A semiclassical series with a proved remainder for a deep well in five dimensions

(a) A particle in five dimensions has H = −∇² + V with V = g²F² and F = r⁵ + r³ + r (ħ²/2m = 1). E₀ is its lowest energy. Enclose E₀ for every g > 0.
(b) As in (a), with F = r⁵ + r³ + 2r.
(c) As in (a), with F = r⁵ + r³ + 3r.

Bounds are rounded outwards (lower ones down, upper ones up). Percentage gaps come from the rounded numbers as printed.

(a) The ground state has no node, so work among radial states. Here ∇²ψ = ψ″ + 4ψ′/r, with weight r⁴.

If exp(−∫W) decays, E₀ lies between the extremes of the local energy U = V + div W − W², where div W = W′ + 4W/r. With W = gF + W₁, U = g(div F − 2FW₁) + A, where A = div W₁ − W₁². F grows while the corrections stay bounded, so the decay is assured.

Here div F = 9r⁴ + 7r² + 5, which is 5 where F = 0. W₁ = r(9r² + 7)/(2(r² + r + 1)(r² − r + 1)) makes the bracket equal to that everywhere, and A = −(27r⁶ + 22r⁴ − 119r² − 70)/(4(r² + r + 1)²(r² − r + 1)²). Now
  (r² − r + 1)²(r² + r + 1)²(A + 1) = r⁸ − 19r⁶/4 − 5r⁴/2 + 127r²/4 + 37/2 = (r² − 4)²(r⁴ + 41r²/16 + 37/32) + 11r⁶/16 + 27r⁴/32 ≥ 0
  (r² − r + 1)²(r² + r + 1)²(35/2 − A) = 35r⁸/2 + 167r⁶/4 + 58r⁴ + 21r²/4 ≥ 0
so 5g − 1 ≤ E₀ ≤ 5g + 35/2.

At three couplings, the last bounds on E₀ and their gap as a share of the energy itself are
g | lower | upper | numerical (uncertified) | gap
8 | 39.0 | 57.5 | 55.2 | 34%
32 | 159.0 | 177.5 | 176.9 | 10%
128 | 639.0 | 657.5 | 657.4 | 2.8%

(b) Here div F = 9r⁴ + 7r² + 10, which is 10 where F = 0. W₁ = r(9r² + 7)/(2(r⁴ + r² + 2)) makes the bracket equal to that everywhere, and A = −(27r⁶ + 22r⁴ − 245r² − 140)/(4(r⁴ + r² + 2)²). Now
  (r⁴ + r² + 2)²(A + 3/4) = 3r⁸/4 − 21r⁶/4 − 7r⁴/4 + 257r²/4 + 38 = r²(r² − 5)²(3r²/4 + 9/4) + 2r⁴ + 8r² + 38 ≥ 0
  (r⁴ + r² + 2)²(75/8 − A) = 75r⁸/8 + 51r⁶/2 + 419r⁴/8 − 95r²/4 + 5/2 = (r² − 1/5)²(75r⁴/8 + 117r²/4 + 125/2) + 6r⁴/5 + 2r²/25 ≥ 0
so 10g − 3/4 ≤ E₀ ≤ 10g + 75/8.

At three couplings, the last bounds on E₀ and their gap as a share of the energy itself are
g | lower | upper | numerical (uncertified) | gap
2 | 19.2 | 29.4 | 28.8 | 35%
8 | 79.2 | 89.4 | 89.2 | 11%
32 | 319.2 | 329.4 | 329.0 | 3.1%

(c) Here div F = 9r⁴ + 7r² + 15, which is 15 where F = 0. W₁ = r(9r² + 7)/(2(r⁴ + r² + 3)) makes the bracket equal to that everywhere, and A = −(27r⁶ + 22r⁴ − 371r² − 210)/(4(r⁴ + r² + 3)²). Now
  (r⁴ + r² + 3)²(A + 3/4) = 3r⁸/4 − 21r⁶/4 − r⁴/4 + 389r²/4 + 237/4 = (r² − 6)²(3r⁴/4 + 13r²/4 + 79/48) + r⁶/2 + 485r⁴/48 ≥ 0
  (r⁴ + r² + 3)²(349/50 − A) = 349r⁸/50 + 2071r⁶/100 + 1359r⁴/25 − 5087r²/100 + 258/25 = (r² − 3/8)²(349r⁴/50 + 5189r²/200 + 233079/3200) + 7r²/64 + 633/8192 ≥ 0
so 15g − 3/4 ≤ E₀ ≤ 15g + 349/50.

At three couplings, the last bounds on E₀ and their gap as a share of the energy itself are
g | lower | upper | numerical (uncertified) | gap
1 | 14.2 | 22.0 | 21.6 | 36%
4 | 59.2 | 67.0 | 66.6 | 12%
16 | 239.2 | 247.0 | 246.1 | 3.2%